H₅⁴⁺ as an irregular cluster: a lower bound from the local energy of a combination of Slater functions

An electron moves around these fixed nuclei, with positions (x, y, z) in bohr:
  1: charge 1 at (−1.7, −0.3, 0.1)
  2: charge 1 at (−0.4, 0.8, −0.1)
  3: charge 1 at (0.5, −0.6, −0.7)
  4: charge 1 at (0.8, −0.8, 0.5)
  5: charge 1 at (0.8, 0.9, 0.1)
E is the ground-state energy. In atomic units, without the constant repulsion between the nuclei, H = −∇²/2 + V, where V is the sum over the nuclei of −(charge)/(distance from the nucleus). Write Δ for ∇².
A variational calculation with many Gaussians gives E ≈ −3.1772 (computed). The task is to prove a lower bound without a basis set.

Terms that are alike share a coefficient, and are written as sums:
  Σ is over all the nuclei
  Σ_A is over nucleus 1
  Σ_B is over nucleus 2
  Σ_K is over the pair (2, 5), 1.2 apart
  Σ_L is over the pair (3, 4), 1.3 apart
  Σ_N is over the pair (2, 3), 1.8 apart
  Σ_O is over the pair (3, 5), 1.7 apart
  Σ_P is over the pair (4, 5), 1.7 apart
Inside a sum, a is the electron's distance from the first nucleus and b from the second. So |∇a| = 1 and Δa = 2/a, and c = ∇a·∇b is the cosine of the angle between the directions to the two nuclei. Also r² = x² + y² + z².

For a positive function P, which may have cusps but no kink across a surface, the local energy of φ = P is
  W = Hφ/φ = V − ΔP/(2P).
For any state ψ, integration by parts gives ⟨ψ|H − W|ψ⟩ = ∫|∇ψ − ψ∇φ/φ|²/2 ≥ 0, so E ≥ inf W (Barta's inequality). If P is a linear combination of fixed functions, W ≥ a given bound is one linear constraint on the coefficients for each point, so the best bound comes from linear programs, and needs no integrals. Only a few constraints are active. Adding a multiple of f to P changes W at the rate ((V − W)f − Δf/2)/P. The sum of these rates, weighted by the active constraints' Lagrange multipliers, is the rate at which the best bound starts to change, so it gives the coefficient's sign. The exception is an f that outgrows P far away, as a negative coefficient would then make P negative. Limits are for ε → 0⁺. Where W diverges, the constraint is that its leading coefficient is not negative, and the rates are those of that coefficient. The rates use the printed coefficients. Multipliers and optimized values are only computed. The multipliers add up to 1, apart from those where W diverges, and negligible ones are left out. “Proved” means that P > 0 and W ≥ the bound were verified for all configurations by interval arithmetic on boxes, with 1/r as a coordinate far away, and with each pole bounded through its coefficient. Proved bounds are rounded down, and the gaps and their percentages come from the bounds and E as printed.

Far away, W tends to −k²/2 if P falls off as exp(−kr), so the bound can only approach E if k ≤ √(−2E) ≈ 2.52. Start with equal orbitals on all the nuclei, P = Σ(exp(−2.3a)). At a nucleus, W has a pole with coefficient 2.3/P minus the charge. For one nucleus of each kind:
  nucleus 1: P ≈ 1.028, coefficient 1.237
  nucleus 2: P ≈ 1.105, coefficient 1.081
  nucleus 3: P ≈ 1.096, coefficient 1.099
  nucleus 4: P ≈ 1.085, coefficient 1.120
  nucleus 5: P ≈ 1.099, coefficient 1.093
No pole is negative, and E ≥ −4.82 is proved, which leaves a gap of 1.6 to the computed E. W is lowest at (0.3, 0, 0), 0.94 from nucleus 3, which is constraint (1).

Each new term comes from a scan of simple ones, with exponents and constants sized from the variational calculation. Every candidate in turn is added, with all the coefficients roughly optimized, and is set aside if that fails or makes them very large. One of the rest is picked by how close its bound comes to the computed E, with a penalty for a long formula. The other candidates shown are sampled afterwards, favouring those that gain, but leaving out any that beat it or nearly tie. Pairs of the candidates shown are tried too, though some may be skipped. A pair is kept only if it looks clearly better than those tried that include the term picked and have no tiny coefficient. The search also tries dropping a term that it added earlier. These tries are reported only when they are adopted.

Round 1. About 230 candidates are tried for a term βf, including these:
  f = Σ_O(exp(−1.15a − 1.15b)/(a + b)), Δf = Σ_O((−2.3/(a(a + b)) − 2.3/(b(a + b)) + 2.645(1 + c)/(a + b) − 2/(a(a + b)²) − 2/(b(a + b)²) + 4.6(1 + c)/(a + b)² + 4(1 + c)/(a + b)³) exp(−1.15a − 1.15b)).
  f = Σ_K((b − a) exp(−2.3b)), Δf = Σ_K((−2/a + 2/b − 4.6(b − a)/b + 4.6(c − 1) + 5.29(b − a)) exp(−2.3b)).
  f = Σ_N((a + b) exp(−1.15a − 1.15b)), Δf = Σ_N((2/a − 2.3(a + b)/a + 2/b − 2.3(a + b)/b − 4.6(1 + c) + 2.645(1 + c)(a + b)) exp(−1.15a − 1.15b)). It outgrows P far away, so β ≥ 0.
  f = Σ_P((a + b) exp(−1.15a − 1.15b)), Δf = Σ_P((2/a − 2.3(a + b)/a + 2/b − 2.3(a + b)/b − 4.6(1 + c) + 2.645(1 + c)(a + b)) exp(−1.15a − 1.15b)). It outgrows P far away, so β ≥ 0.
With all the coefficients optimized again:
  f | rate at (1) | best β | bound
  Σ_O(exp(−1.15a − 1.15b)/(a + b)) | 0.31 | 4.2 | −4.66
  Σ_K((b − a) exp(−2.3b)) | 0.36 | 0.46 | −4.67
  Σ_N((a + b) exp(−1.15a − 1.15b)) | 0.84 | 4.4 | −3.96
  Σ_P((a + b) exp(−1.15a − 1.15b)) | 0.75 | 6.1 | −4.13
Keep Σ_N((a + b) exp(−1.15a − 1.15b)), so that P = Σ(exp(−2.3a)) + β Σ_N((a + b) exp(−1.15a − 1.15b)).
With β = 4, E ≥ −3.97 is proved, which leaves a gap of 0.79.
At the optimum, the active constraint is:
  (1) (0.66, −0.4, 0.18), 0.53 from nucleus 4: multiplier 1

Round 2. About 230 candidates are tried for a term γf, including these:
  f = Σ_A(a² exp(−4a)), Δf = Σ_A((6 − 24a + 16a²) exp(−4a)).
  f = Σ_N(exp(−1.15a − 1.15b)/(a + b)), Δf = Σ_N((−2.3/(a(a + b)) − 2.3/(b(a + b)) + 2.645(1 + c)/(a + b) − 2/(a(a + b)²) − 2/(b(a + b)²) + 4.6(1 + c)/(a + b)² + 4(1 + c)/(a + b)³) exp(−1.15a − 1.15b)).
  f = Σ_K(exp(−2a − 2b)), Δf = Σ_K((−4/a − 4/b + 8 + 8c) exp(−2a − 2b)).
  f = Σ_B(a³ exp(−2.3a)), Δf = Σ_B((12a − 18.4a² + 5.29a³) exp(−2.3a)). It outgrows P far away, so γ ≥ 0.
  f = x exp(−4√(3 + r²)), Δf = (16r²x/(3 + r²) + 4r²x/((3 + r²)√(3 + r²)) − 20x/√(3 + r²)) exp(−4√(3 + r²)).
  f = Σ_P((a + b) exp(−1.15a − 1.15b)).
With all the coefficients optimized again:
  f | rate at (1) | best γ | bound
  Σ_A(a² exp(−4a)) | −0.0018 | no gain (meaning under about 1% of what is left to gain)
  Σ_N(exp(−1.15a − 1.15b)/(a + b)) | −0.021 | −2.7 | −3.91
  Σ_K(exp(−2a − 2b)) | −0.013 | no gain
  Σ_B(a³ exp(−2.3a)) | −0.0073 | no gain
  x exp(−4√(3 + r²)) | 0.00089 | 180 | −3.84
  Σ_P((a + b) exp(−1.15a − 1.15b)) | 0.16 | 4.4 | −3.75
Keep Σ_P((a + b) exp(−1.15a − 1.15b)), so that P = Σ(exp(−2.3a)) + β Σ_N((a + b) exp(−1.15a − 1.15b)) + γ Σ_P((a + b) exp(−1.15a − 1.15b)).
With γ = 4 and β = 4.5, E ≥ −3.76 is proved, which leaves a gap of 0.58.
At the optimum, the active constraints are:
  (1) (0.36, 0.77, 0.01), 0.47 from nucleus 5: multiplier 0.54
  (2) (0.04, 0.7, −0.03), 0.46 from nucleus 2: multiplier 0.37
  (3) (0.3, 0.8, 0), 0.52 from nucleus 5: multiplier 0.09

Round 3. About 230 candidates are tried for a term δf, including these:
  f = z² exp(−4√(1 + r²)), Δf = (2 + 16r²z²/(1 + r²) + 4r²z²/((1 + r²)√(1 + r²)) − 28z²/√(1 + r²)) exp(−4√(1 + r²)).
  f = y² exp(−2.3√(1 + r²))/(1 + r²), Δf = (2/(1 + r²) − 16.1y²/((1 + r²)√(1 + r²)) − 14y²/(1 + r²)² + 5.29r²y²/(1 + r²)² + 11.5r²y²/((1 + r²)²√(1 + r²)) + 8r²y²/(1 + r²)³) exp(−2.3√(1 + r²)).
  f = z² exp(−4√(3 + r²)), Δf = (2 + 16r²z²/(3 + r²) + 4r²z²/((3 + r²)√(3 + r²)) − 28z²/√(3 + r²)) exp(−4√(3 + r²)).
  f = Σ_K(b exp(−2.3a)), Δf = Σ_K((2/b − 4.6b/a + 5.29b − 4.6c) exp(−2.3a)).
  f = Σ_L(exp(−2.3a)/(3 + b)), Δf = Σ_L((−4.6/(a(3 + b)) + 5.29/(3 + b) − 2/(b(3 + b)²) + 4.6c/(3 + b)² + 2/(3 + b)³) exp(−2.3a)).
With all the coefficients optimized again:
  f | rates at (1), (2), (3) | weighted sum | best δ | bound
  z² exp(−4√(1 + r²)) | −0.0026, −0.0037, −0.0026 | −0.0030 | −25 | −3.69
  y² exp(−2.3√(1 + r²))/(1 + r²) | 0.027, 0.044, 0.032 | 0.034 | 2.5 | −3.70
  z² exp(−4√(3 + r²)) | −0.00022, −0.00028, −0.00023 | −0.00024 | −340 | −3.68
  Σ_K(b exp(−2.3a)) | −0.41, −0.44, −0.45 | −0.42 | −0.18 | −3.70
  Σ_L(exp(−2.3a)/(3 + b)) | −0.0083, −0.0087, −0.0077 | −0.0084 | no gain
Keep z² exp(−4√(3 + r²)), so that P = Σ(exp(−2.3a)) + β Σ_N((a + b) exp(−1.15a − 1.15b)) + γ Σ_P((a + b) exp(−1.15a − 1.15b)) + δz² exp(−4√(3 + r²)).
With δ = −340, γ = 4.4 and β = 4.7, E ≥ −3.68 is proved, which leaves a gap of 0.50.

So far, P = Σ(exp(−2.3a)) + 4.7 Σ_N((a + b) exp(−1.15a − 1.15b)) + 4.4 Σ_P((a + b) exp(−1.15a − 1.15b)) − 340z² exp(−4√(3 + r²))
gives E ≥ −3.68. The gap is 16% of the binding energy, −E.

The search went further, and tried other values of k. Those steps are left out, as each gained little or was not proved, but they did lead to a better bound. The best one proved is E ≥ −3.64, which leaves a gap of 0.46, and comes from
  P = Σ(exp(−2.3a)) + 4.8 Σ_N((a + b) exp(−1.15a − 1.15b)) + 4 Σ_P((a + b) exp(−1.15a − 1.15b)) − 300z² exp(−4√(3 + r²)) − 0.2 Σ_K(b exp(−2.3a)).